Quantum Max Cut on a graph with 12 vertices and 15 edges

On 12 qubits, hᵢⱼ = (1 − SWAPᵢⱼ)/2 projects on a singlet. Bound the top eigenvalue λ of Σ hᵢⱼ over the 15 edges 1–2, 1–8, 2–3, 3–4, 3–11, 4–5, 5–6, 5–10, 6–7, 7–8, 8–9, 9–10, 10–11, 10–12, 11–12.

Bounds are rounded outwards (lower ones down, upper ones up). Percentages come from the printed bounds, and the share of λ that the matching achieves is rounded down.

Any state's score bounds λ from below. A maximum cut, {1,3,5,7,9,12} | {2,4,6,8,10,11}, misses 10–11, and scores 14/2 as a product state. Singlets on the matching 1–2, 3–11, 4–5, 6–7, 8–9, 10–12 leave 1/4 on the other edges, and score 6 + 9/4 = 8.25.

From above, a star of d edges has Σh ≤ (d+1)/2, so the positive parts of 2⟨h⟩ − 1 form a fractional matching. Its dual, yᵢ + yⱼ ≥ 1 with y = 1/2 on every vertex, gives λ ≤ (15 + 6)/2 = 10.5.

Squares of Hermitian operators are nonnegative, and expand by h² = h and {hᵢⱼ, hᵢₖ} = (hᵢⱼ + hᵢₖ − hⱼₖ)/2.
  (3 − 2(h₁,₂ + h₁,₈))² = 9 − 6(h₁,₂ + h₁,₈) − 2h₂,₈, weight 1
  (2 − (h₂,₃ + h₃,₄ + h₃,₁₁))² = 4 − 2(h₂,₃ + h₃,₄ + h₃,₁₁) − 0.5(h₂,₄ + h₂,₁₁ + h₄,₁₁), weight 3
  (2 − (h₄,₅ + h₅,₆ + h₅,₁₀))² = 4 − 2(h₄,₅ + h₅,₆ + h₅,₁₀) − 0.5(h₄,₆ + h₄,₁₀ + h₆,₁₀), weight 3
  (3 − 2(h₆,₇ + h₇,₈))² = 9 − 6(h₆,₇ + h₇,₈) − 2h₆,₈, weight 1
  (3 − 2(h₈,₉ + h₉,₁₀))² = 9 − 6(h₈,₉ + h₉,₁₀) − 2h₈,₁₀, weight 1
  (3 − 2(h₁₀,₁₁ + h₁₀,₁₂ + h₁₁,₁₂))² = 9 − 6(h₁₀,₁₁ + h₁₀,₁₂ + h₁₁,₁₂), weight 1
The weighted sum is ≥ 0, with constant 9 + 3×4 + 3×4 + 9 + 9 + 9 = 60. Dropping non-edges, each coefficient of −h should reach 6:
  1–2: 6
  1–8: 6
  2–3: 3×2 = 6
  3–4: 3×2 = 6
  3–11: 3×2 = 6
  4–5: 3×2 = 6
  5–6: 3×2 = 6
  5–10: 3×2 = 6
  6–7: 6
  7–8: 6
  8–9: 6
  9–10: 6
  10–11: 6
  10–12: 6
  11–12: 6
So λ ≤ 60/6 = 10.

Diagonalization certifies 9.4137 ≤ λ ≤ 9.4138. Measured from the lower end, the stars are 12% off and these squares 6.2%. At level k of a hierarchy, a semidefinite program finds the best sum of squares of degree-k polynomials in Paulis or swaps:
  Pauli level 1 (66 moments): λ ≤ 13.5318, 44% off
  swap level 1 (1551 moments, 1 s): λ ≤ 9.5836, 1.8% off
  Pauli level 2 (1551 moments, 2 s): λ ≤ 9.4543, 0.43% off

Uncertified ⟨h⟩ at swap level 1 (in brackets, the top eigenstate): 0.81 (0.80) on 1–2, 0.61 (0.59) on 1–8, 0.60 (0.59) on 2–3, 0.68 (0.68) on 3–4, 0.64 (0.60) on 3–11, 0.70 (0.66) on 4–5, 0.62 (0.61) on 5–6, 0.60 (0.61) on 5–10, 0.80 (0.79) on 6–7, 0.62 (0.62) on 7–8, 0.67 (0.66) on 8–9, 0.75 (0.74) on 9–10, 0.19 (0.13) on 10–11, 0.50 (0.48) on 10–12, 0.79 (0.84) on 11–12.

By the printed squares alone, the matching achieves 8.25/10 ≥ 82.5% of λ.